Exactly solvable pieces for the spin-1 Heisenberg model on the pendant-spin ruby lattice, J = (1/2, 1, 1)

Spins 1 sit on the infinite ruby lattice with one extra site hanging from every site. Its 2D cell has twelve sites (A1 to A6, B1 to B6), and A4(0,1) is A4 shifted by (0,1) cells. Each cell's 18 bonds form three symmetry classes:
class 1, J₁ = 1/2: A1–A3, A1–A6, A2–A4, A2–A5, A3–A6, A4–A5 (making triangles)
class 2, J₂ = 1: A1–A2, A1–A4(0,1), A2–A3(−1,0), A3–A5(0,1), A4–A6(−1,0), A5–A6 (making hexagons)
class 3, J₃ = 1: A1–B1, A2–B2, A3–B6, A4–B3, A5–B4, A6–B5 (to the pendant sites, making dimers)
H = Σ J Sᵢ·Sⱼ counts each bond once, with ħ = 1. Bound the ground-state energy per site, e.

Decimal bounds are rounded outwards (lower ones down, upper ones up). Gaps and percentages come from the printed numbers.

Let cₖ be the mean of ⟨S·S⟩ over class k. The classes have 1/2, 1/2 and 1/2 bonds per site, so e = (1/4)c₁ + (1/2)c₂ + (1/2)c₃. An operator inequality on a small piece, averaged over its symmetry copies, constrains c₁, c₂ and c₃ in any state. Minimizing e under such constraints gives a lower bound. A piece's sites are numbered as listed, and a sum of spins shares its letter with its quantum number.

Single bonds allow −2 ≤ c₁, c₂, c₃ ≤ 1, so e ≥ −5/2, with the optimum c = (−2, −2, −2).

Stars.
(a) On the two-arm star {A1, A3, B1}, K = S₂+S₃ and T = S₁+K give S₁·K = (1/2)T(T+1) − (1/2)K(K+1) − 1, with minimum −3 at (K, T) = (2, 1) (next −2 at (1, 0), then −1 at (1, 1) and (2, 2)). Its bonds 1–2 (class 1) and 1–3 (class 3) give c₁ + c₃ ≥ −3, which the last optimum's −4 violates.
(b) On the three-arm star {A1, A2, B1, A4(0,1)}, K = S₂+S₃+S₄ and T = S₁+K give S₁·K = (1/2)T(T+1) − (1/2)K(K+1) − 1, with minimum −4 at (K, T) = (3, 2) (next −3 at (2, 1), then −2 at (1, 0)). Its bonds 1–2, 1–4 (class 2) and 1–3 (class 3) give 2c₂ + c₃ ≥ −4, which the last optimum's −6 violates.
By (a) and (b), e = (1/4)(c₁ + c₃) + (1/4)(2c₂ + c₃) ≥ −3/4 − 1 = −7/4, now at c = (−1, −1, −2).

Simplices.
(c) On the triangle {A1, A3, A6}, T = S₁+S₂+S₃ gives S₁·S₂ + S₁·S₃ + S₂·S₃ = (1/2)T(T+1) − 3, with minimum −3 at T = 0 (next −2 at 1, then 0 at 2). Its three bonds of class 1 give 3c₁ ≥ −3, which the last optimum's −3 just meets.
They gain nothing, as c = (−1, −1, −2) still satisfies the one inequality kept for these pieces.

Complete multipartite pieces gain nothing, as c = (−1, −1, −2) still satisfies the one inequality kept for these pieces: 2c₁ + 2c₂ ≥ −6, from equal weights on the square {A1, A5, A2, A6} (opposite corners first).

Pieces with weighted inner bonds.
(d) On the tailed triangle {A1, B1, A3, A6}, K = S₃+S₄, L = S₂+K and T = S₁+L give 2S₁·L + S₃·S₄ = T(T+1) − L(L+1) + (1/2)K(K+1) − 4, with minimum −7 at (K, L, T) = (1, 2, 1) and (2, 3, 2) (next −6 at (0, 1, 0)). Its bonds 1–3, 1–4, 3–4 (class 1) and 1–2 (class 3), counted with their weights, give 5c₁ + 2c₃ ≥ −7, which the last optimum's −9 violates.
The new optimum also rests on a piece of an earlier kind.
(e) The two-arm star {A1, A2, B1} has the levels of (a). Its bonds 1–2 (class 2) and 1–3 (class 3) give c₂ + c₃ ≥ −3, which the last optimum's −3 just meets.
By (e), (b) and (d), e = (3/10)(c₂ + c₃) + (1/10)(2c₂ + c₃) + (1/20)(5c₁ + 2c₃) ≥ −9/10 − 2/5 − 7/20 = −33/20, now at c = (−3/5, −1, −2).

Trial states give upper bounds.
Point the spins in a plane, with A1 at 0°, A2 at 180°, A3 at 120°, A4 at 300°, A5 at 60°, A6 at 240°, B1 at 180°, B2 at 0°, B3 at 120°, B4 at 240°, B5 at 60°, B6 at 300°, and turn them by 120° and 240° per cell along the two axes. Then c₁ = cos 120°, c₂ = cos 180° and c₃ = cos 180°, so e ≤ −9/8 = −1.125.
Put A2, A6, B1, B3, B4 and B6 down and A1, A3, A4, A5, B2 and B5 up, reversing with each step along the second axis. Then 4 of 6, 6 of 6 and 6 of 6 bonds are antiparallel, so c = (−1/3, −1, −1) and e ≤ −13/12 < −1.0833.
On each antiparallel bond of class 2 or 3, with i up and j down, now apply exp(−2iθ SˣᵢSʸⱼ), and write s = sin θ, u = cos θ. These gates commute, and a partner of spin S shortens a site's mean spin by u^(2S). Summing 2S over a site's partners gives m = 6 (A1, A2, A3, A4, A5, A6) and 2 (B1, B2, B3, B4, B5, B6). With g = uᵐ⁻¹, a gated bond's ⟨S·S⟩ is multiplied by gᵢgⱼ + s(gᵢ + gⱼ), and any other's by u^(2S) for each partner that its ends don't share:
  c₁ = −(1/3)u¹²
  c₂ = −u¹⁰ − 2su⁵
  c₃ = −u⁶ − su − su⁵
At s = 0.2, c ≈ (−0.2609, −1.1766, −1.2613) and e ≤ −1.2841.
Or isolate the bonds {A1, B1}, {A2, B2}, {A3, B6}, {A4, B3}, {A5, B4} and {A6, B5}, repeated in every cell. Rotation-averaged ground states make all other bonds vanish. So e ≤ (−6 × 2)/12 = −1.

Each row keeps the pieces above it, except in the last column. Gaps run from the exact fractions above to the −1.2841 of the gated state, relative to its magnitude.
pieces added | inequalities kept for these pieces (the strongest for each left side) | e ≥ | gap | e ≥ from these and single bonds
single bonds | 6 | −2.5000 | 95% | −2.5000
stars | 13 | −1.7500 | 36% | −1.7500
simplices | 1 | −1.7500 | 36% | −2.2500
complete multipartite pieces | 1 | −1.7500 | 36% | −2.2500
pieces with weighted inner bonds | 22 | −1.6500 | 28% | −1.9500
The last column also rests on:
  5c₁ + 4c₂ + 2c₃ ≥ −11, from weights 2 (1–2, 1–3, 1–4, 1–5, 1–6) and 1 (5–6) on the 6-site piece {A1, A2, B1, A4(0,1), A3, A6}
  for simplices, e = (1/2)c₂ + (1/2)c₃ + (1/12)(3c₁) ≥ −1 − 1 − 1/4 = −9/4
  for complete multipartite pieces, e = (1/4)c₂ + (1/2)c₃ + (1/8)(2c₁ + 2c₂) ≥ −1/2 − 1 − 3/4 = −9/4
  for pieces with weighted inner bonds, e = (3/10)c₂ + (2/5)c₃ + (1/20)(5c₁ + 4c₂ + 2c₃) ≥ −3/5 − 4/5 − 11/20 = −39/20
Of the inequalities kept in all rows together, 30 aren't printed above, as no bound in the table needs them.

So −1.6500 ≤ e ≤ −1.2841. The gated state leaves slack 0.5621 in (e), 0.3855 in (b) and 3.1729 in (d). Multiplied by 3/10, 1/10 and 1/20, that is 46%, 11% and 43% of the gap of 0.3659. With e ≤ −1.2841, single bonds and the lettered inequalities force −1.000 ≤ c₁ ≤ 0.864; −1.932 ≤ c₂ ≤ −0.268; c₃ ≤ −0.136.

Varying J₃ alone also uses:
  2c₂ ≥ −3, from equal weights on the two-arm star {A1, A2, A4(0,1)}
  5c₁ + 4c₂ ≥ −9, from weights 2 (1–2, 1–3, 1–4, 1–5) and 1 (4–5) on the 5-site piece {A1, A2, A4(0,1), A3, A6}
  5c₁ + 4c₂ + 2c₃ ≥ −11, as above
The bound is then a broken line:
J₃ | optimal c | e ≥
0 to 1/2 | (−3/5, −3/2, −1) | −9/10 − (1/2)J₃
1/2 to 2 | (−3/5, −1, −2) | −13/20 − J₃